A ring of 16 squares around 1/3 of a flux quantum

A · · · ·
B C D E F
G ○ H I ·
J K L M ·
N O P · ·

A flux f = 1/3 threads the hole ○, and the lettered unit squares are field-free, with Neumann walls. Bound the lowest eigenvalue λ₁ of the continuum magnetic Laplacian.

Bounds, including those on the difference between two levels, are rounded outwards (lower ones down, upper ones up). Gaps and that difference come from the printed bounds.

For an upper bound, let ψ have constant modulus, and let its phase change only across the strips from the hole to the outside: C and G of length 1; HI and KO of length 2. They add like resistors, to Σ1/length = 3, so λ₁ ≤ (2π/3)²/(16×3) ≤ 0.0914.

From below, split ψ into its means on the squares and a remainder, which costs at least π². That gives 1/λ₁ ≤ 1/a + 1/π², where a is the lowest level of the squares' graph Laplacian, with the phase 2π/3 on JK and NO. Less 0.0385, that matrix has these Gaussian pivots:

square | neighbours | diagonal | pivot
A | B | 0.9615 | 0.962
B | A C G | 2.9615 | 1.921
C | B D | 1.9615 | 1.441
D | C E H | 2.9615 | 2.268
E | D F I | 2.9615 | 2.520
F | E | 0.9615 | 0.565
G | B J | 1.9615 | 1.178
H | D I L | 2.9615 | 2.353
I | E H M | 2.9615 | 1.539
J | G K N | 2.9615 | 2.077
K | J L O | 2.9615 | 2.480
L | H K M P | 3.9615 | 2.946
M | I L | 1.9615 | 0.673
N | J O | 1.9615 | 1.361
O | K N P | 2.9615 | 1.354
P | L O | 1.9615 | 0.00044

All 16 are positive, so a > 0.0385 and λ₁ ≥ 0.0383. On Crouzeix–Raviart triangles of diameter h:

h | edges | Liu's bound | linear Ritz | gap/Ritz | time
1 | 108 | 0.0423 | 0.0545 | 22% | 10 ms
1/2 | 408 | 0.0453 | 0.0503 | 9.9% | 30 ms
1/4 | 1584 | 0.0467 | 0.0487 | 4.1% | 60 ms
1/8 | 6240 | 0.04728 | 0.04805 | 1.6% | 0.2 s

Given Liu's bound on a higher level, Lehmann–Goerisch with quartic elements encloses two.

f | graph bound | given | λ₁ | λ₂ | strips' bound
1/16 | 0.00143 | λ₃ ≥ 0.403 | 0.001796 to 0.001797 | 0.3378 to 0.3380 | π²/3072 ≤ 0.00322
1/8 | 0.00573 | λ₃ ≥ 0.426 | 0.007143 to 0.007145 | 0.3093 to 0.3094 | π²/768 ≤ 0.0129
1/4 | 0.0223 | λ₃ ≥ 0.466 | 0.02781 to 0.02782 | 0.2473 to 0.2474 | π²/192 ≤ 0.0515
1/3 | 0.0383 | λ₃ ≥ 0.485 | 0.04766 to 0.04767 | 0.2077 to 0.2078 | π²/108 ≤ 0.0914
3/8 | 0.0470 | λ₃ ≥ 0.492 | 0.05851 to 0.05852 | 0.1897 to 0.1899 | 3π²/256 ≤ 0.116
7/16 | 0.0593 | λ₃ ≥ 0.498 | 0.07351 to 0.07353 | 0.1678 to 0.1679 | 49π²/3072 ≤ 0.158
1/2 | 0.0650 | λ₃ ≥ 0.5 | 0.08057 to 0.08058 | 0.1584 to 0.1585 | π²/48 ≤ 0.206

At f = 1/2 they avoid crossing by 0.0778 to 0.0780, and the lower quartic state has these probabilities, in percent and uncertified:

 0.3    ·    ·    ·    ·
 0.1  2.0  6.3  9.3 10.9
 0.9    ○  8.0  9.6    ·
 4.3  6.7  8.8  9.9    ·
 6.4  7.6  8.9    ·    ·